Raising a lower bound a few operators at a time: 7 electrons in 6 orbitals of the radical [CH2]C(=O)O with its C1–H6 bond stretched to 1.20 Å

The radical C₂H₃O₂ (SMILES [CH2]C(=O)O, with its heavy atoms numbered from the left), with its C1–H6 bond stretched from 1.07 to 1.20 Å. It lies in the xy plane. Bond lengths in Å: C2–O3 1.22. We keep 7 electrons in 6 localized ROHF/6-31G* orbitals of the doublet, and freeze the other 24. Filled in the mean field: 1 = πz(C2–O3), 2 = p(O3), 3 = σ(C1–H6). Half filled: 4 = pz(C1). Empty: 5 = σ*(C1–H6), 6 = πz*(C2–O3).

Let a_p and b_p remove an up and a down electron from orbital p, and E_pq = a_p†a_q + b_p†b_q. Then H = Σ h_pq E_pq + ½ Σ (pq|rs) (E_pq E_rs − δ_qr E_ps) is defined by these rounded integrals, with h_pq = h_qp and (pq|rs) = (qp|rs) = (rs|pq). Any others are set to zero. That can drop small repulsion integrals. With that and the rounding, this H is only a model of the active space. Energies are in millihartree.
h11 = −2991, h22 = −3068, h33 = −2629, h44 = −2296, h55 = −1851, h66 = −2263, h14 = 122, h16 = 249, h23 = 1, h25 = −5, h35 = −177, h46 = −119
(11|11) = 595, (11|22) = 589, (11|33) = 225, (11|44) = 280, (11|55) = 220, (11|66) = 479, (22|22) = 737, (22|33) = 214, (22|44) = 256, (22|55) = 208, (22|66) = 437, (33|33) = 660, (33|44) = 438, (33|55) = 619, (33|66) = 273, (44|44) = 507, (44|55) = 431, (44|66) = 340, (55|55) = 631, (55|66) = 271, (66|66) = 520
(12|12) = 28, (14|14) = 34, (16|16) = 119, (24|24) = 3, (26|26) = 10, (34|34) = 34, (35|35) = 159, (36|36) = 6, (45|45) = 22, (46|46) = 53, (56|56) = 4
(11|14) = −71, (11|16) = −76, (11|35) = 22, (11|46) = 78, (22|14) = −87, (22|16) = −122, (22|23) = 3, (22|35) = 15, (22|46) = 78, (33|14) = 38, (33|16) = 12, (33|23) = 6, (33|35) = 11, (33|46) = −77, (44|14) = 44, (44|16) = 18, (44|35) = 103, (44|46) = −74, (55|14) = 38, (55|16) = 14, (55|23) = 5, (55|35) = −12, (55|46) = −75, (66|14) = −10, (66|16) = 41, (66|35) = 47, (66|46) = 50
(12|24) = −8, (12|26) = −14, (13|34) = 4, (13|45) = 3, (14|16) = 49, (14|35) = 15, (14|46) = −26, (15|34) = 3, (15|45) = 3, (16|35) = 7, (16|46) = −10, (24|26) = 4, (34|36) = −14, (34|45) = 24, (34|56) = −11, (35|46) = −29, (36|45) = −10, (36|56) = 5, (45|56) = −9

E₀ is the lowest energy of this finite-basis H for 7 electrons with total spin 1/2. ⟨H⟩ is linear in the moments γ_pq = ⟨E_pq⟩ and Γ(pq|rs) = ⟨E_pq E_rs⟩ − δ_qr γ_ps, the spin-free one- and two-electron reduced density matrices (RDMs). As H is real, we can take the state to be real, with γ_pq = γ_qp and Γ(pq|rs) = Γ(rs|pq) = Γ(qp|sr). Minimizing ⟨H⟩ over all values of the moments that meet a chosen set of necessary conditions is a semidefinite program, and gives a lower bound (the variational 2-RDM method, or bootstrap).

Our operators are the excitations E_pq, the triplet excitations M_pq = √6 b_p†a_q, the singlet pairs S_pq = b_q a_p + b_p a_q, the triplet pairs T_pq = √6 a_q a_p, the hole pairs S† and T†, and c_p = √2 a_p and c†. The square roots only clear fractions. Averaging a state over all directions of its spin leaves γ and Γ unchanged, so we always do so, for trial states too. Then γ and Γ determine the averages of our operators' products. Normal ordering gives
⟨E_pq†E_rs⟩ = δ_pr γ_qs + Γ(qp|rs)
⟨M_pq†M_rs⟩ = 3δ_pr γ_qs − Γ(qp|rs) − 2Γ(qs|rp)
⟨S_pq†S_rs⟩ = Γ(pr|qs) + Γ(ps|qr)
⟨T_pq†T_rs⟩ = Γ(pr|qs) − Γ(ps|qr)
For holes, add 2δ_pq w_rs + 2δ_rs w_pq − δ_ps w_rq − δ_rq w_ps to each Γ(pq|rs), where w = δ − γ.

The N-representability conditions that we impose are:
- Sum rules, two for the number of electrons and one for the total spin: Σ γ_pp = 7, Σ_r Γ(pq|rr) = 6γ_pq and Σ Γ(pq|qp) = −12.
- Box bounds: 0 ≤ γ_pp ≤ 2, 0 ≤ Γ(pp|qq) ≤ 4, and any other γ is within ±1 and Γ within ±2.
- ⟨A†A⟩ ≥ 0 for each single operator A above.
- The square O†O has ⟨O†O⟩ ≥ 0 for every real combination O of the operators in a chosen basis, so that their moment matrix ⟨A†B⟩ is positive semidefinite. It has a block for each type of operator, and the constant 1 counts as type E. Complete blocks give the P (S, T), Q (S†, T†) and G (E, M) conditions.

This H is small enough to diagonalize, so we do that first. To make a trial state, we take the main kets of the exact lowest state, and optimize and round their amplitudes. This trial state, which we don't normalize, gives an upper bound. In its kets, pq creates the singlet pair a_p†b_q† + a_q†b_p†, pp creates a_p†b_p†, and a lone p creates a_p†.
ψ = 100|11 22 33 4⟩ − 12|22 33 66 4⟩ − 11|11 22 55 4⟩ − 7|22 33 46 1⟩ − 6|22 33 44 1⟩ + 6|22 33 44 6⟩ + 4|11 22 45 3⟩ + 2|11 22 35 4⟩ + 2|11 22 35 6⟩ + |11 22 36 5⟩ − |11 22 44 6⟩ + |22 35 44 1⟩ + |22 46 55 1⟩ + |22 55 66 4⟩
Its energy is U ≈ −11786.948, and its correlation energy, counted from its first ket, is 40. The orbitals hold 1.95, 2.00, 1.97, 1.01, 0.03 and 0.04 electrons. By the gap we mean U minus the lower bound, and by a gain or loss a rise or fall of the lower bound. We also solve with complete blocks beforehand, and use that bound and E₀ to judge our progress and decide when to stop.

We start with the operators that come nearest to annihilating ψ, those whose ⟨A†A⟩ in ψ is under 0.7 times its average over all states with this number and spin:
Block E: all but the constant, E11, E22, E33, E41, E42, E43, E51, E52, E53, E54, E61, E62, E63 and E64
Block M: all but M41, M42, M43, M44, M51, M52, M53, M54, M61, M62, M63 and M64
Block S: all but S11, S12, S13, S14, S22, S23, S24, S33 and S34
Block S†: all but S45†, S46†, S55†, S56† and S66†
Block T: all but T12, T13, T14, T23, T24 and T34
Block T†: all but T45†, T46† and T56†
Block c: c5, c6
Block c†: c1†, c2†, c3†
The bound is then −13224.

At each step we look for single operators or small groups that would rule out the current minimizer, and shortlist them, mainly by cheap estimates that use ψ. We try each candidate by solving again, and keep the one that raises the bound most per operator. Those that we show or work through are picked afterwards: the winner, and a sample that favours large gains and violations. Choices are made before rounding, and ties or very near ties are broken arbitrarily. Gains, losses and computed bounds follow from the rounded gaps, so a very small gain or loss shows as zero. Moments, matrix entries, weights and other diagnostics are each rounded from unrounded values, so they can disagree in the last digits, or show as zero when small. Numbers are computed in floating point unless they are called proved. Proved bounds are rounded outwards, and the windows between them come from the printed numbers, as do percentages. By the minimizer we mean the optimal moments, taken near their analytic centre if they aren't unique.

In tables, O combines the new operators, and perhaps some already in the basis, so that its square has a negative average at the minimizer.

Steps 1 to 4, showing only what we keep:
step | gap | add | O | ⟨O†O⟩ | in ψ | gain
1 | 1437 | E53 | E53 + 0.9 E16 + 0.9 E35 | −5.5 | 1.6 | 417
2 | 1020 | S46† | S46† + 0.7 S22† − 0.7 S33† | −11 | 1.0 | 383
3 | 637 | S66† | S66† + 0.9 S22† + 0.9 S33† | −12 | 3.9 | 332
4 | 305 | S34 | S56 − 0.8 S34 | −3.1 | 0.59 | 144

The dual solution is a certificate: it writes ⟨H⟩ as the bound plus nonnegative terms, such as weighted squares. A term's slack is its value in ψ, so the slacks add up to the gap and show where the bound, or ψ, falls short. In a tight certificate, an operator's square can therefore have a large weight only if the operator nearly annihilates ψ. A certificate's split into squares isn't unique, so squares that we quote in different places can come from different splits. If a square averages to −v at the minimizer, forcing it up to zero should raise the bound by about kv²/2, where k is its stiffness. A new operator often gains more than that, since it allows other squares too. One extra solve gives the stiffness of every square: 1/k = gᵀ(∇²Φ)⁻¹g, where g is the gradient of that average with respect to the independent moments, and Φ = −μ Σ log det is the interior-point solver's barrier, summed over the blocks and scalar inequalities, at the central path's point with μ = gap/200.

Step 5. The gap is 161.3. We try 24 candidates, and show 10.
Terms with most slack, taking at most one from each block: the square of E35 + 0.58 E53 − 0.54 E55 − 0.23 E46 + … with weight 137 has 64; the square of S11† + 0.61 S46† + 0.58 S16† − 0.48 S14† + … with weight 43 has 25.
add | lowest eigenvector of the enlarged matrix | eigenvalue −v | eigenvector's square in ψ | k | kv²/2 | gain
1 | 0.6 E35 + 0.3 E44 + 0.3 E53 − 0.6 + … | −0.59 | 0.18 | 270 | 47 | 47.7
E11 | 0.6 E35 − 0.5 E11 + 0.4 E44 + 0.3 E53 + … | −1.0 | 0.47 | 45 | 23 | 45.2
E22 | 0.6 E22 − 0.5 E35 − 0.4 E44 − 0.4 E53 + … | −1.6 | 0.75 | 30 | 38 | 53.4
E33 | 0.6 E35 − 0.5 E33 + 0.4 E44 + 0.3 E16 + … | −0.81 | 0.43 | 100 | 33 | 35.5
E51 | 0.6 E51 + 0.5 E34 + 0.5 E45 + 0.1 E31 + … | −2.1 | 0.78 | 45 | 99 | 22.3
M44 | 0.6 M44 + 0.5 M16 + 0.4 M66 + 0.3 M14 + … | −1.0 | 0.76 | 13 | 6.5 | 12.4
M51 | 0.7 M45 − 0.6 M51 + 0.3 M34 − 0.2 M31 + … | −4.4 | 2.1 | 5.8 | 56 | 21.3
M54 | 0.8 M15 − 0.6 M54 + 0.1 M45 − 0.08 M36 + … | −4.4 | 1.0 | 5.9 | 57 | 14.6
S45† | 0.7 S45† + 0.7 S13† + 0.3 S34† + 0.06 S15† + … | −2.1 | 0.43 | 32 | 71 | 31.4
S55† | 0.7 S14† + 0.6 S55† + 0.2 S33† + 0.2 S35† + … | −2.9 | 1.2 | 15 | 63 | 49.8
We keep E22, which counts the electrons in p(O3). To see why E44 and E22 go together, note that E44|11 22 33 4⟩ = 0.5 E22|11 22 33 4⟩. So this ket of ψ is annihilated by E44 − 0.5 E22. Its square averages to 0.008 in ψ, against 1.0 for E44 alone. The new certificate has E22 in the square of E46 − 0.8 E44 − 0.76 E55 − 0.54 E14 + 0.53 E22 + …, with weight 49, and its cross terms with E22 supply −28 of the coefficient −174 of Γ(14|22) in ⟨H⟩.

Step 6. The gap is 107.9. We try 24 candidates, and show 8.
Terms with most slack: the square of E35 + 0.39 E53 − 0.39 E46 + 0.35 E44 + … with weight 170 has 30; 6.0(2 + Γ(15|34)) has 12.
(a) The minimizer has Γ(15|45) = −2 (0.00 in ψ; coefficient 6 in ⟨H⟩, counting every term with this moment), γ11 = 1.79, γ44 = 1.14, γ55 = 0.15, Γ(11|44) = 2.07, Γ(14|41) = −0.86 and Γ(55|55) = 0.00. For O = S14† + 0.7 S55†,
⟨O†O⟩ = [2 − γ11 − γ44 + Γ(11|44) + Γ(14|41)] + 0.49[4 − 4γ55 + 2Γ(55|55)] + 2.8Γ(15|45) = 0.28 + 1.67 − 5.60 = −3.65, against 1.9 in ψ.
Adding S55† would give the enlarged matrix the lowest eigenvalue −2.6, whose eigenvector's square has stiffness 20, which suggests a gain of 68. It gains 35.0.
(b) The minimizer has Γ(15|34) = −2 (0.01 in ψ; coefficient 6 in ⟨H⟩), Γ(15|51) = −0.15 and Γ(34|43) = −1.01. For O = E34 + 0.7 E51,
⟨O†O⟩ = [γ44 + Γ(34|43)] + 0.49[γ11 + Γ(15|51)] + 1.4Γ(15|34) = 0.13 + 0.80 − 2.80 = −1.87, against 1.0 in ψ.
Adding E51 would give eigenvalue −2.0 and stiffness 66, so we expect 132, except that a gain can't exceed the gap. It gains 21.2.
Gains from other candidates: E33 → 30.4; M41 → 10.6; M44 → 5.2; M54 → 13.4; S14 → 14.7; T45† → 13.5.
We keep S55†, which puts a singlet pair into σ*(C1–H6). Note that S33†|11 22 55 4⟩ = S55†|11 22 33 4⟩. These kets have amplitudes −11 and 100 in ψ, so they cancel in S33† + 0.11 S55†. Its square averages to 0.00080 in ψ, against 0.048 for S33† alone. The new certificate has S55† in the square of S33† + 0.23 S55† + 0.09 S16† + 0.09 S44† + …, with weight 115, and its cross terms with S55† supply 104 of the coefficient 159 of Γ(35|35) in ⟨H⟩.

Step 7. The gap is 72.9. We try 24 candidates, and show 10.
Slack in each block or other part of the certificate, leaving out any that rounds to zero: box bounds 12, E 24, M 1, S 10, S† 23, T† 3.
Terms with most slack: the square of E46 − 0.82 E44 − 0.67 E35 − 0.64 E14 + … with weight 65 has 16; 6.0(2 + Γ(15|34)) has 12; the square of S11† + 0.54 S33† + 0.46 S16† + 0.3 S35† + … with weight 69 has 9.
(a) The minimizer has Γ(15|34) = −2 (0.01 in ψ; coefficient 6 in ⟨H⟩). For A = S13† and B = S45†,
⟨A†A⟩ = 2 − γ11 − γ33 + Γ(11|33) + Γ(13|31) = 0.00
⟨A†B⟩ = Γ(14|35) + Γ(15|34) = −2.33, ⟨B†B⟩ = 2 − γ44 − γ55 + Γ(44|55) + Γ(45|54) = 0.95
So O = A + 0.8B has ⟨O†O⟩ = −3.1, against 0.61 in ψ.
Adding S45† would give eigenvalue −1.9 and stiffness 35, so we expect 63. It gains 19.8.
(b) The minimizer has Γ(22|55) = 0.18 (0.05 in ψ) and Γ(55|66) = 0.13 (0.00 in ψ). For A = E55, B = E22, C = E33 and D = E66,
⟨A†A⟩ = γ55 + Γ(55|55) = 0.10
⟨A†B⟩ = Γ(22|55) = 0.18, ⟨B†B⟩ = γ22 + Γ(22|22) = 3.82
⟨A†C⟩ = Γ(33|55) = 0.00, ⟨B†C⟩ = Γ(22|33) = 3.77, ⟨C†C⟩ = γ33 + Γ(33|33) = 3.80
⟨A†D⟩ = Γ(55|66) = 0.13, ⟨B†D⟩ = Γ(22|66) = 0.13, ⟨C†D⟩ = Γ(33|66) = 0.21, ⟨D†D⟩ = γ66 + Γ(66|66) = 0.21
So O = A − 0.7B + 0.7C − 0.6D has ⟨O†O⟩ = −0.26, against 0.029 in ψ.
Adding E33 would give eigenvalue −0.13 and stiffness 550, so we expect 4.6. It gains 18.7.
(c) The minimizer has Γ(15|34) = −2 (0.01 in ψ; coefficient 6 in ⟨H⟩), γ33 = 1.90, γ44 = 1.08, Γ(11|44) = 2.03, Γ(14|35) = −0.33, Γ(14|41) = −0.94, Γ(33|55) = 0.00 and Γ(35|53) = 0.00. For O = M14 − 0.5 M53,
⟨O†O⟩ = [3γ44 − 2Γ(11|44) − Γ(14|41)] + 0.25[3γ33 − 2Γ(33|55) − Γ(35|53)] + [Γ(14|35) + 2Γ(15|34)] = 0.12 + 1.43 − 4.33 = −2.78, against 1.6 in ψ.
Adding M53 would give eigenvalue −2.4 and stiffness 19, so we expect 55. It gains 12.3.
Gains from other candidates: E43 → 12.7; M41 → 11.0; M43 → 13.2; M51 → 7.6; M64 → 1.3; S11 → 2.8; S13 → 12.9.
We keep S45†, which puts a singlet pair into pz(C1) and σ*(C1–H6). The new certificate has S45† in the square of S34† − 0.25 S36† + 0.2 S13† + 0.14 S45† + …, with weight 106, and its cross terms with S45† supply all of the coefficient 6 of Γ(15|34) in ⟨H⟩.

Step 8. The gap is 53.1. We try 27 candidates, and show 10.
(a) The minimizer has γ44 = 1.07 (1.01 in ψ) and Γ(14|46) = 0.42 (0.09 in ψ; coefficient −52 in ⟨H⟩). For A = T14† and B = T46†,
⟨A†A⟩ = 6 − 3γ11 − 3γ44 + Γ(11|44) − Γ(14|41) = 0.12
⟨A†B⟩ = 3γ16 + Γ(14|46) − Γ(16|44) = 0.75, ⟨B†B⟩ = 6 − 3γ44 − 3γ66 + Γ(44|66) − Γ(46|64) = 2.56
So O = A − 0.3B has ⟨O†O⟩ = −0.10, against 0.20 in ψ.
Adding T46† would give eigenvalue −0.10 and stiffness 94, so we expect 0.5. It gains 1.0.
(b) The minimizer has Γ(35|35) = −0.39 (−0.22 in ψ; coefficient 159 in ⟨H⟩), Γ(55|55) = 0.001 (0.024 in ψ) and Γ(33|33) = 1.91. For O = S55 + 0.2 S33,
⟨O†O⟩ = 2Γ(55|55) + 0.08Γ(33|33) + 0.8Γ(35|35) = 0.002 + 0.153 − 0.312 = −0.157, against 0.033 in ψ.
Adding S33 would give eigenvalue −0.15 and stiffness 460, so we expect 5.2. It gains 8.1.
(c) The minimizer has Γ(55|66) = 0.13 (0.00 in ψ) and Γ(22|55) = 0.16 (0.05 in ψ). For A = E55, B = E22, C = E33 and D = E66,
⟨A†A⟩ = γ55 + Γ(55|55) = 0.09
⟨A†B⟩ = Γ(22|55) = 0.16, ⟨B†B⟩ = γ22 + Γ(22|22) = 3.85
⟨A†C⟩ = Γ(33|55) = 0.00, ⟨B†C⟩ = Γ(22|33) = 3.80, ⟨C†C⟩ = γ33 + Γ(33|33) = 3.83
⟨A†D⟩ = Γ(55|66) = 0.13, ⟨B†D⟩ = Γ(22|66) = 0.13, ⟨C†D⟩ = Γ(33|66) = 0.20, ⟨D†D⟩ = γ66 + Γ(66|66) = 0.20
So O = A − 0.7B + 0.7C − 0.6D has ⟨O†O⟩ = −0.24, against 0.029 in ψ.
Adding E33 would give eigenvalue −0.11 and stiffness 670, so we expect 4.1. It gains 16.3.
Gains from other candidates: E41 → 10.7; E43 → 1.1; M53 → 0.1; M54 → 1.5; M61 and M64 → 4.0; M64 → 2.0; S11 → 2.6.
We keep E33, which counts the electrons in σ(C1–H6). The sum E33 + E55 counts the electrons in σ(C1–H6) and σ*(C1–H6) together, and that number fluctuates much less than its parts: its variance is 0.00038 in ψ, against 0.050 for E33 alone. The new certificate has E33 in the square of E55 − 0.7 E22 + 0.62 E33 − 0.5 E46 + …, with weight 132, and its cross terms with E33 supply −81 of the coefficient −154 of Γ(33|46) in ⟨H⟩.

Step 9. The gap is 36.8. We try 25 candidates, and show 11.
Terms with most slack: the square of E46 + 0.99 E22 − 0.86 E55 − 0.76 E44 + … with weight 75 has 11; the square of S11† − 0.35 S14† + 0.26 S16† + 0.24 S66† + … with weight 108 has 7.
(a) The minimizer has Γ(11|16) = 0.17 (0.07 in ψ; coefficient −152 in ⟨H⟩) and Γ(14|46) = 0.37 (0.09 in ψ; coefficient −52 in ⟨H⟩). For A = M16, B = M11 and C = M44,
⟨A†A⟩ = 3γ66 − 2Γ(11|66) − Γ(16|61) = 0.29
⟨A†B⟩ = 3γ16 − 3Γ(11|16) = −0.11, ⟨B†B⟩ = 3γ11 − 3Γ(11|11) = 0.10
⟨A†C⟩ = −2Γ(14|46) − Γ(16|44) = −0.83, ⟨B†C⟩ = −Γ(11|44) − 2Γ(14|41) = −0.13, ⟨C†C⟩ = 3γ44 − 3Γ(44|44) = 2.83
So O = A + 0.9B + 0.3C has ⟨O†O⟩ = −0.14, against 0.21 in ψ.
Adding M44 would give eigenvalue −0.088 and stiffness 120, so we expect 0.5. It gains 1.1.
(b) The minimizer has Γ(14|46) = 0.37 (0.09 in ψ; coefficient −52 in ⟨H⟩), γ11 = 1.88, γ16 = 0.14, γ66 = 0.10, Γ(14|41) = −0.91 and Γ(46|64) = −0.04. For O = E46 − 0.5 E41,
⟨O†O⟩ = [γ66 + Γ(46|64)] + 0.25[γ11 + Γ(14|41)] − [γ16 + Γ(14|46)] = 0.06 + 0.24 − 0.51 = −0.21, against 0.13 in ψ.
Adding E41 would give eigenvalue −0.28 and stiffness 110, so we expect 4.3. It gains 11.0.
Gains from other candidates: the constant → 9.2; E11 → 9.2; E61 → 3.2; M43 → 0.6; M54 → 0.3; S11 → 4.2; T23 → 0.2; T45† → 1.3; T56† → 0.1.
We keep E41, which moves an electron from πz(C2–O3) to pz(C1). Note that E46|22 33 46 1⟩ = −2 E41|11 22 33 4⟩. These kets have amplitudes −7 and 100 in ψ, so they cancel in E46 − 0.14 E41. Its square averages to 0.012 in ψ, against 0.034 for E46 alone.

Step 10. The gap is 25.82. We try 25 candidates, and show 9.
Slack by part: E 11.6, M 1.9, S 3.2, S† 7.9, T 0.7, T† 0.5.
Terms with most slack: the square of E46 + 0.93 E22 − 0.87 E55 − 0.63 E33 + … with weight 87 has 8; the square of S11† − 0.23 S16† − 0.21 S14† + 0.19 S66† + … with weight 149 has 4.2; the square of S45 − 0.72 S56 + 0.26 S34 − 0.08 S36 + … with weight 51 has 2.2.
The off-diagonal moments that lower the minimizer's energy most, relative to ψ, are Γ(16|16) = −0.37 (−0.23 in ψ; coefficient 119 in ⟨H⟩), Γ(14|22) = 0.22 (0.12 in ψ; coefficient −174 in ⟨H⟩), Γ(35|46) = 0.27 (0.03 in ψ; coefficient −58 in ⟨H⟩) and Γ(35|35) = −0.26 (−0.22 in ψ; coefficient 159 in ⟨H⟩).
add | eigenvector | −v | in ψ | k | kv²/2 | gain
1 | 0.6 E55 + 0.3 E33 − 0.3 E66 − 0.7 + … | −0.011 | 0.010 | 35000 | 2.1 | 6.29
E11 | 0.6 E66 − 0.5 E55 + 0.5 E11 − 0.3 E33 + … | −0.053 | 0.0064 | 1000 | 1.4 | 6.29
E43 | 0.8 E45 + 0.5 E65 − 0.4 E36 + 0.1 E43 + … | −0.0063 | 0.017 | 470 | 0.01 | 0.18
E64 | 0.9 E35 + 0.4 E14 − 0.3 E64 + 0.1 E53 + … | −0.077 | 0.043 | 180 | 0.53 | 2.38
M53 | 0.8 M35 + 0.5 M46 − 0.3 M55 − 0.1 M53 + … | −0.023 | 0.019 | 63 | 0.02 | 0.21
M63 | 0.8 M15 − 0.6 M45 + 0.2 M65 − 0.09 M63 + … | −0.032 | 0.052 | 3.8 | <0.01 | 0.15
S11 | S66 + 0.2 S44 + 0.2 S11 + 0.1 S46 + … | −0.11 | 0.020 | 290 | 1.8 | 2.77
T23 | T35 + 0.04 T23 + 0.03 T25 + … | −0.0083 | 0.013 | 1600 | 0.06 | 0.21
T46† | 0.9 T16† + 0.3 T14† + 0.07 T46† − 0.04 T23† + … | −0.0084 | 0.018 | 510 | 0.02 | 0.16
We keep the constant.

Step 11. The gap is 19.53. We try 27 candidates, and show 9.
add | eigenvector | −v | in ψ | k | kv²/2 | gain
E61 | 0.8 E16 + 0.6 E35 + 0.2 E61 + 0.1 E53 + … | −0.062 | 0.032 | 500 | 1.0 | 2.71
E61, E64 | 0.8 E35 + 0.4 E16 + 0.3 E14 − 0.2 E64 + … | −0.10 | 0.050 | 590 | 3.0 | 7.46
E64 | 0.9 E35 + 0.4 E14 − 0.2 E64 + 0.1 E53 + … | −0.063 | 0.035 | 620 | 1.2 | 2.73
M41 | 0.9 M11 − 0.3 M55 + 0.2 M16 + 0.1 M41 + … | −0.023 | 0.026 | 1100 | 0.29 | 0.68
M53, M61 | 0.7 M35 + 0.7 M16 − 0.1 M61 − 0.1 M53 + … | −0.091 | 0.033 | 0.10 | <0.01 | 1.80
S11 | S66 + 0.2 S44 + 0.2 S11 − 0.1 S55 + … | −0.077 | 0.010 | 480 | 1.4 | 2.01
S56† | 0.8 S13† − 0.6 S34† + 0.1 S56† + 0.08 S15† + … | −0.026 | 0.031 | 1.2 | <0.01 | 0.36
T13, T34 | 0.9 T56 − 0.4 T45 + 0.2 T36 − 0.1 T34 + … | −0.0079 | 0.045 | 12 | <0.01 | 0.00
T34 | 0.7 T56 − 0.6 T45 + 0.3 T36 − 0.1 T34 + … | −0.0028 | 0.046 | 440 | <0.01 | 0.00
We keep E61 and E64. Note that E16|22 33 66 4⟩ = E61|11 22 33 4⟩. These kets have amplitudes −12 and 100 in ψ, so they cancel in E16 + 0.12 E61. Its square averages to 0.0084 in ψ, against 0.036 for E16 alone. The new certificate has E61 in the square of E16 − 0.29 E22 + 0.16 E61 + 0.73 + …, with weight 175, and its cross terms with E61 supply 55 of the coefficient 119 of Γ(16|16) in ⟨H⟩.

Step 12. The gap is 12.07. We try 28 candidates, and show 9.
Terms with most slack: the square of S45 − 0.7 S56 + 0.23 S15 + 0.22 S34 + … with weight 58 has 1.8; the square of S34† − 0.29 S36† + 0.23 S13† + 0.13 S45† + … with weight 97 has 1.7.
add | eigenvector | −v | in ψ | k | kv²/2 | gain
E43 | 0.8 E45 + 0.5 E15 − 0.3 E36 + 0.1 E43 + … | −0.017 | 0.016 | 960 | 0.14 | 0.42
M41, M53, M64 | 0.8 M35 + 0.3 M14 − 0.2 M46 − 0.2 M11 + … | −0.10 | 0.049 | 3.1 | 0.02 | 2.29
M44, M53, M61, M64 | 0.8 M35 − 0.5 M16 − 0.2 M46 + 0.2 M14 + … | −0.10 | 0.033 | 0.16 | <0.01 | 4.11
M53 | 0.9 M35 + 0.3 M14 − 0.3 M46 − 0.1 M53 + … | −0.047 | 0.024 | 4.2 | <0.01 | 0.94
M53, M64 | 0.9 M35 + 0.4 M14 − 0.2 M16 − 0.2 M46 + … | −0.085 | 0.041 | 2.3 | 0.01 | 1.80
M61 | 0.9 M16 + 0.4 M11 + 0.2 M46 − 0.1 M61 + … | −0.022 | 0.025 | 6.4 | <0.01 | 0.53
M64 | 0.5 M35 + 0.4 M14 − 0.4 M11 + 0.1 M64 + … | −0.013 | 0.040 | 16 | <0.01 | 0.22
S33 | S55 + 0.2 S44 + 0.1 S33 − 0.1 S46 + … | −0.047 | 0.0025 | 730 | 0.81 | 1.02
T23 | T35 − 0.05 T46 + 0.019 T23 + … | −0.0022 | 0.0071 | 2600 | 0.01 | 0.04
We keep M44, M53, M61 and M64. Note that M35|11 22 55 4⟩ = −M53|11 22 33 4⟩. These kets have amplitudes −11 and 100 in ψ, so they cancel in M35 − 0.11 M53. Its square averages to 0.0055 in ψ, against 0.076 for M35 alone. The new certificate has M53 in the square of M35 + 0.15 M33 + 0.13 M22 − 0.11 M53 + …, with weight 90, and its cross terms with M53 supply 61 of the coefficient 159 of Γ(35|35) in ⟨H⟩.

Step 13. The gap is 7.96. We try 28 candidates, and show 7.
Slack by part: E 1.9, M 2.0, S 1.2, S† 2.6, T 0.3.
Terms with most slack: the square of S34† + 0.28 S13† − 0.25 S36† + 0.16 S15† + … with weight 56 has 1.0; the square of S45 − 0.34 S56 + 0.21 S15 − 0.15 S36 + … with weight 46 has 0.8; the square of M16 + 0.65 M11 − 0.48 M35 − 0.29 M33 + … with weight 51 has 0.8.
Off the diagonal, the energy is lowered most by Γ(33|46) = 0.08 (0.03 in ψ; coefficient −154 in ⟨H⟩), γ46 = 0.036 (0.014 in ψ; coefficient −238 in ⟨H⟩) and Γ(16|16) = −0.261 (−0.231 in ψ; coefficient 119 in ⟨H⟩).
add | eigenvector | −v | in ψ | k | kv²/2 | gain
E43 | 0.7 E45 − 0.5 E36 − 0.3 E34 + 0.1 E43 + … | −0.011 | 0.014 | 2500 | 0.15 | 0.20
E54 | 0.7 E34 + 0.5 E15 − 0.3 E56 + 0.1 E54 + … | −0.010 | 0.014 | 1300 | 0.07 | 0.08
M41 | 0.7 M16 + 0.4 M35 − 0.4 M11 − 0.09 M41 + … | −0.015 | 0.0075 | 2100 | 0.24 | 0.82
M52 | 0.8 M55 − 0.4 M11 − 0.2 M46 − 0.03 M52 + … | −0.0012 | 0.016 | 1600 | <0.01 | 0.01
S14, S33 | 0.8 S55 − 0.6 S46 + 0.3 S44 + 0.1 S14 + … | −0.031 | 0.013 | 310 | 0.15 | 0.59
S33 | 0.7 S55 + 0.5 S44 − 0.4 S46 + 0.09 S33 + … | −0.018 | 0.0020 | 880 | 0.14 | 0.32
S56† | 0.8 S34† − 0.4 S26† + 0.2 S12† − 0.05 S56† + … | −0.0037 | 0.012 | 8000 | 0.05 | 0.14
We keep M41, which moves an electron from πz(C2–O3) to pz(C1) and flips its spin. The new certificate has M41 in the square of M16 − 0.2 M11 + 0.19 M14 − 0.08 M41 + …, with weight 94, and its cross terms with M41 supply 44 of the coefficient 98 of Γ(14|16) in ⟨H⟩.

Step 14. The gap is 7.14. We try 27 candidates, and show 6.
add | eigenvector | −v | in ψ | k | kv²/2 | gain
E54 | 0.7 E34 + 0.6 E15 − 0.3 E56 + 0.1 E54 + … | −0.014 | 0.016 | 1100 | 0.11 | 0.10
M52 | 0.8 M55 − 0.4 M11 − 0.3 M16 − 0.03 M52 + … | −0.0026 | 0.016 | 2100 | 0.01 | 0.03
S11 | 0.7 S66 + 0.6 S44 − 0.3 S46 + 0.09 S11 + … | −0.0065 | 0.0044 | 1800 | 0.04 | 0.11
S14, S33 | 0.8 S55 − 0.5 S46 + 0.2 S14 + 0.1 S33 + … | −0.046 | 0.022 | 120 | 0.13 | 0.63
S33 | 0.6 S55 − 0.5 S46 + 0.5 S44 + 0.09 S33 + … | −0.017 | 0.0024 | 1500 | 0.22 | 0.34
T56† | 0.7 T26† + 0.6 T12† + 0.4 T24† + 0.021 T56† + … | −0.0015 | 0.0025 | 6400 | 0.01 | 0.04
We keep S33, which takes a singlet pair from σ(C1–H6).

Step 15. The gap is 6.80. We try 24 candidates, and show 9.
add | eigenvector | −v | in ψ | k | kv²/2 | gain
E52 | 0.6 E55 + 0.5 E33 − 0.5 E22 − 0.03 E52 + … | −0.0016 | 0.0040 | 20000 | 0.03 | 0.15
E54 | 0.7 E34 + 0.6 E15 − 0.3 E56 + 0.1 E54 + … | −0.013 | 0.016 | 1100 | 0.09 | 0.11
M52 | 0.9 M55 − 0.3 M11 − 0.3 M46 − 0.03 M52 + … | −0.0035 | 0.017 | 2700 | 0.02 | 0.04
M54 | 0.8 M15 − 0.5 M36 − 0.3 M26 − 0.1 M54 + … | −0.011 | 0.031 | 310 | 0.02 | 0.01
S11 | 0.6 S66 + 0.6 S44 − 0.3 S46 + 0.08 S11 + … | −0.0053 | 0.0052 | 2200 | 0.03 | 0.09
S14 | 0.8 S55 − 0.4 S46 + 0.2 S14 − 0.2 S44 + … | −0.039 | 0.026 | 120 | 0.09 | 0.29
S24 | 0.8 S45 + 0.6 S56 + 0.1 S15 − 0.06 S24 + … | −0.0030 | 0.011 | 1900 | 0.01 | 0.03
S56† | 0.8 S34† − 0.4 S26† + 0.4 S24† − 0.05 S56† + … | −0.0042 | 0.012 | 5700 | 0.05 | 0.14
T56† | 0.7 T12† + 0.6 T26† + 0.4 T24† + 0.02 T56† + … | −0.0015 | 0.0024 | 7300 | 0.01 | 0.03
We keep S14, which takes a singlet pair from πz(C2–O3) and pz(C1). The new certificate has S14 in the square of S16 + 0.31 S46 + 0.19 S35 − 0.15 S55 − 0.05 S14 + …, with weight 96, and its cross terms with S14 supply 3.2 of the coefficient 6 of Γ(15|45) in ⟨H⟩.

With 19 operators added, the bound is −11793.46 and the gap is 6.51. We stop here, because little is left to gain in this way.

To judge what completing one block would gain, we can add up kv²/2 over the negative eigenvectors that it would have at the last minimizer:
block | lowest eigenvalue | Σ kv²/2 | gain
E | −0.015 | 0.32 | 0.79
M | −0.0085 | 0.04 | 0.07
S | −0.0038 | 0.06 | 0.15
S† | −0.0047 | 0.05 | 0.15
T | −0.0043 | 0.02 | 0.15
T† | −0.0026 | 0.01 | 0.05
Completing every block, which gives all of P, Q and G, would leave a gap of 5.59. Adding the T1 and T2 conditions as well, ⟨O†O + OO†⟩ ≥ 0 for every cubic O, would leave 0.985.

To see which of the first 14 choices still matter, we take each out of the final basis in turn:
operators | gain when added | loss if removed now
E53 | 417 | 6.66
S46† | 383 | 18.68
S66† | 332 | 21.40
S34 | 144 | 0.71
E22 | 53.4 | 0.23
S55† | 35.0 | 1.09
S45† | 19.8 | 0.59
E33 | 16.3 | 17.66
E41 | 11.0 | 3.58
1 | 6.29 | 8.61
E61, E64 | 7.46 | 7.26
M44, M53, M61, M64 | 4.11 | 3.53
M41 | 0.82 | 0.86
S33 | 0.34 | 0.37

A cheaper search takes the candidate with the highest score per operator at each step, without trying the others. Let −v be the lowest eigenvalue that the candidate's block would have at the minimizer, and s the average in ψ of that eigenvector's square. To offset the factors √6, we divide the violations in blocks M, T and T† by 3 before comparing them. From the same start, each score picks up to 16 operators, and stops sooner if it finds no candidate that fits. These are its picks, and the gap after each:
By the violation v: S46† → 1061; S66† → 746; S45† → 587; S55† → 309; S56† → 230.2; E53 → 82.5; E22 → 53.3; E41 → 42.1; S33 → 35.1; S11 → 32.0; E33 → 24.26; S34 → 20.36; E64 → 17.46; E61 → 14.07; S14 → 13.55; E11 → 9.70.
By the relative violation v/(v + s): S46† → 1061; S45† → 882; S14 → 831; S34 → 759; the constant → 720; E53 → 328; S66† → 75.8; E33 → 35.9; S11 → 32.4; S33 → 22.42; S55† → 20.29; E61 → 18.45; E64 → 13.40; E41 → 10.70; M53 → 10.18; M61 → 9.74.
By their product v²/(v + s): S46† → 1061; S66† → 746; S45† → 587; S55† → 309; S56† → 230.2; E53 → 82.5; E22 → 53.3; E41 → 42.1; S33 → 35.1; S11 → 32.0; E33 → 24.26; S34 → 20.36; E64 → 17.46; E61 → 14.07; E11 → 9.96; S14 → 9.70.
The search above left 7.96 after 16 operators.

The sum-of-squares certificate for the conditions that we chose, rounded to rational numbers and verified in exact arithmetic, proves E₀ ≥ −11793.46. These are some of its main squares:
weight | operator | slack
360 | E55 + 0.98 E33 + 0.48 E44 − 2.72 + … | 0.4
286 | E35 + 0.17 E44 + 0.12 E53 − 0.22 + … | 0.6
104 | M16 − 0.17 M11 + 0.14 M14 − 0.14 M61 + … | 0.4
99 | M35 + 0.13 M23 + 0.13 M33 − 0.11 M53 + … | 0.6
48 | S33† + 0.2 S25† + 0.15 S44† + 0.12 S55† + … | 0.5
31 | S11† + 0.13 S46† + 0.13 S66† + 0.08 S35† + … | 0.05
The sum E33 + E55 counts the electrons in σ(C1–H6) and σ*(C1–H6) together, and that number fluctuates much less than its parts: its variance is 0.00038 in ψ, against 0.050 for E55 alone.

With the trial state, we have proved −11793.46 ≤ E₀ ≤ −11786.94, a window of 6.52, or 16% of ψ's correlation energy. Our earlier diagonalization gave E₀ ≈ −11787.73, so the lower bound is off by 5.73 and the upper by 0.79.